A local average in the hard-core lattice gas on the kagome lattice with two types of bond

The infinite kagome lattice has sites A, B and C in each cell (x,y). With a bare letter meaning cell 0, the bonds of type 1 are the translates of A–B, A–B(−1,0), A–C and A–C(0,−1); those of type 2 are the translates of B–C and B–C(1,−1). Each site holds n = 0 or 1 particles. The Boltzmann weight has a factor (1 − nᵢnⱼ) for each bond of type 1, (1/2)^(nᵢnⱼ) for each bond of type 2 and (1/3)^nᵢ for each site. Bound ⟨nᵢ⟩ on site B, averaged over the lattice's symmetries, in any periodic Gibbs state.

Bounds are rounded outwards (lower ones down, upper ones up), and the gaps between them come from the printed numbers.

Averaging over lattice symmetries keeps a state Gibbs. In a Gibbs state any finite set of free sites has Boltzmann probabilities given its boundary (the Dobrushin–Lanford–Ruelle equations), but the boundary's distribution is unknown. So any quantity's average lies between its least and greatest conditional mean, and terms that average to zero by symmetry may be added to it first. The tables give these conditional means, with one boundary state for each distinct row of means, and in each ⟨X⟩ is the wanted average. Boundary states that break an exclusion, or leave the free sites no allowed state, cannot occur and are left out.

Let site 0 = B be free, with the boundary 1 = A, 2 = A(1,0), 3 = C, 4 = C(1,−1). Take X = n₀ and Y = (n₃ + n₄)/2. By symmetry ⟨X⟩ = ⟨Y⟩.
boundary | odds 0:1 | X | Y | X − (X − Y) | X − (1/7)(X − Y)
0000 | 3:1 | 1/4 | 0 | 0 | 3/14
0001 | 6:1 | 1/7 | 1/2 | 0.500 | 0.194
0011 | 12:1 | 1/13 | 1 | 1.000 | 0.209
0100 | 1:0 | 0 | 0 | 0 | 0
0110 | 1:0 | 0 | 1/2 | 0.500 | 0.071
X − (X − Y) is least at 0000 and 0100, so ⟨X⟩ ≥ 0. X − (1/7)(X − Y) is greatest at 0000, so ⟨X⟩ ≤ 3/14.

Let sites 0 = B(−1,0) and 1 = A be free, with the boundary 2 = A(−1,0), 3 = C(−1,0), 4 = C(0,−1), 5 = B, 6 = C. Take X = n₀, Y = n₁, V = n₂ and W = n₃. By symmetry ⟨Y⟩ = ⟨V⟩ and ⟨X⟩ = ⟨W⟩.
boundary | odds 00:01:10 | X | Y | V | W | X − (3/17)(Y − V) − (1/14)(X − W) | X − (7/31)(Y − V) − (3/31)(X − W)
00000 | 3:1:1 | 1/5 | 1/5 | 0 | 0 | 0.150 | 0.135
00001 | 3:0:1 | 1/4 | 0 | 0 | 0 | 0.232 | 7/31
00100 | 6:0:1 | 1/7 | 0 | 0 | 0 | 0.133 | 0.129
01000 | 6:2:1 | 1/9 | 2/9 | 0 | 1 | 0.135 | 0.147
01001 | 6:0:1 | 1/7 | 0 | 0 | 1 | 0.204 | 7/31
01100 | 12:0:1 | 1/13 | 0 | 0 | 1 | 0.143 | 0.166
10000 | 3:1:0 | 0 | 1/4 | 1 | 0 | 9/68 | 0.169
10001 | 1:0:0 | 0 | 0 | 1 | 0 | 0.176 | 7/31
X − (3/17)(Y − V) − (1/14)(X − W) is least at 10000, so ⟨X⟩ ≥ 9/68. X − (7/31)(Y − V) − (3/31)(X − W) is greatest at 00001, 01001 and 10001, so ⟨X⟩ ≤ 7/31.

Let sites 0 = B and 1 = C be free, with the boundary 2 = A, 3 = A(1,0), 4 = C(1,−1), 5 = A(0,1), 6 = B(−1,1). Take X = (n₀ + n₁)/2 and Y = (n₄ + n₆)/2. By symmetry ⟨X⟩ = ⟨Y⟩.
boundary | odds 00:01:10:11 | X | Y | X − (X − Y) | X − (1/12)(X − Y)
00000 | 18:6:6:1 | 7/31 | 0 | 0 | 0.207
00001 | 36:6:12:1 | 2/11 | 1/2 | 0.500 | 5/24
00010 | 3:0:1:0 | 1/8 | 0 | 0 | 0.115
00101 | 72:12:12:1 | 13/97 | 1 | 1.000 | 0.206
00110 | 6:0:1:0 | 1/14 | 1/2 | 0.500 | 0.107
01010 | 1:0:0:0 | 0 | 0 | 0 | 0
10001 | 1:0:0:0 | 0 | 1/2 | 0.500 | 0.042
10101 | 1:0:0:0 | 0 | 1 | 1.000 | 0.083
X − (X − Y) is least at 00000, 00010 and 01010, so ⟨X⟩ ≥ 0. X − (1/12)(X − Y) is greatest at 00001, so ⟨X⟩ ≤ 5/24.

Let sites 0 = B(−1,0), 1 = A and 2 = B be free, with the boundary 3 = A(−1,0), 4 = C(−1,0), 5 = C(0,−1), 6 = C, 7 = A(1,0), 8 = C(1,−1). Take X = (n₀ + n₂)/2, Y = n₁, V = (n₃ + n₇)/2 and W = (n₄ + n₈)/2. By symmetry ⟨Y⟩ = ⟨V⟩ and ⟨X⟩ = ⟨W⟩.
boundary | odds 000:001:010:100:101 | X | Y | V | W | X − (2/11)(Y − V) − (1/16)(X − W) | X − (2/15)(Y − V) − (1/16)(X − W)
000000 | 9:3:3:3:1 | 4/19 | 3/19 | 0 | 0 | 0.169 | 0.176
000001 | 18:3:6:6:1 | 11/68 | 3/17 | 0 | 1/2 | 0.151 | 0.159
000010 | 3:0:1:1:0 | 1/10 | 1/5 | 1/2 | 0 | 0.148 | 0.134
000100 | 18:3:0:6:1 | 11/56 | 0 | 0 | 0 | 0.184 | 0.184
000101 | 36:3:0:12:1 | 17/104 | 0 | 0 | 1/2 | 0.184 | 307/1664
000110 | 3:0:0:1:0 | 1/8 | 0 | 1/2 | 0 | 0.208 | 0.184
001001 | 36:6:0:6:1 | 1/7 | 0 | 0 | 1/2 | 0.165 | 0.165
001010 | 6:0:0:1:0 | 1/14 | 0 | 1/2 | 0 | 0.158 | 0.134
001100 | 36:6:0:6:1 | 1/7 | 0 | 0 | 0 | 0.134 | 0.134
001101 | 72:6:0:12:1 | 10/91 | 0 | 0 | 1/2 | 0.134 | 0.134
010001 | 36:6:12:6:1 | 7/61 | 12/61 | 0 | 1 | 0.134 | 0.144
010010 | 6:0:2:1:0 | 1/18 | 2/9 | 1/2 | 1/2 | 53/396 | 0.120
010101 | 72:6:0:12:1 | 10/91 | 0 | 0 | 1 | 0.166 | 0.166
010110 | 6:0:0:1:0 | 1/14 | 0 | 1/2 | 1/2 | 0.189 | 0.165
011010 | 12:0:0:1:0 | 1/26 | 0 | 1/2 | 1/2 | 0.158 | 0.134
011101 | 144:12:0:12:1 | 1/13 | 0 | 0 | 1 | 0.135 | 0.135
100010 | 3:0:1:0:0 | 0 | 1/4 | 1 | 0 | 0.136 | 0.100
100110 | 1:0:0:0:0 | 0 | 0 | 1 | 0 | 0.182 | 0.133
X − (2/11)(Y − V) − (1/16)(X − W) is least at 010010, so ⟨X⟩ ≥ 53/396. X − (2/15)(Y − V) − (1/16)(X − W) is greatest at 000101, so ⟨X⟩ ≤ 307/1664.

Using every such identity gives a linear program for the boundary states' probabilities. Each row below adds one set of free sites, which replaces any that it contains. Gaps are relative to |⟨nᵢ⟩|, which is 0.164 at the last row's midpoint.
region added | unknowns | ⟨nᵢ⟩ ≥ | ⟨nᵢ⟩ ≤ | gap | time
each single site | 13 | 0.127 | 0.202 | 46% | 0.01 s
B, C | 19 | 0.128 | 0.194 | 40% | 0.01 s
B(−1,0), A | 36 | 0.1596 | 0.1652 | 3.4% | 0.02 s
B(1,−1), C(1,−1), B | 45 | 0.1600 | 0.1651 | 3.1% | 0.02 s
B(−1,0), A, B | 42 | 0.1618 | 0.1649 | 1.9% | 0.02 s
B(1,−1), C(1,−1), B, C | 63 | 0.1618 | 0.1649 | 1.9% | 0.02 s
B(−1,0), C(−1,0), A, C, B(−1,1) | 109 | 0.16358 | 0.16438 | 0.49% | 0.05 s
B(0,−1), C(0,−1), A(1,−1), C(1,−1), A, B | 87 | 0.16358 | 0.16438 | 0.49% | 0.04 s
B(0,−1), C(0,−1), A(1,−1), C(1,−1), B(−1,0), A, B | 138 | 0.16368 | 0.16395 | 0.16% | 0.09 s
B(0,−1), C(0,−1), A(1,−1), B(1,−1), C(1,−1), B(−1,0), A, B | 120 | 0.16371 | 0.16394 | 0.14% | 0.1 s

In row 10, the range is [0.0000, 0.2364] from one region and its own symmetries alone, [0.1618, 0.1646] with identities between single sites and [0.1637, 0.1640] with those between pairs. The largest shifts, in total variation, that each neighbour alone can cause in a site's distribution sum to as much as 4×1/4 = 1.00, so Dobrushin's criterion does not apply. With the weight (1/2)^(nᵢnⱼ) changed to w^(nᵢnⱼ), row 10 gives [0.1460, 0.1463] at w = 1/5, [0.1535, 0.1538] at w = 1/3, [0.1747, 0.1750] at w = 2/3 and [0.1842, 0.1845] at w = 4/5.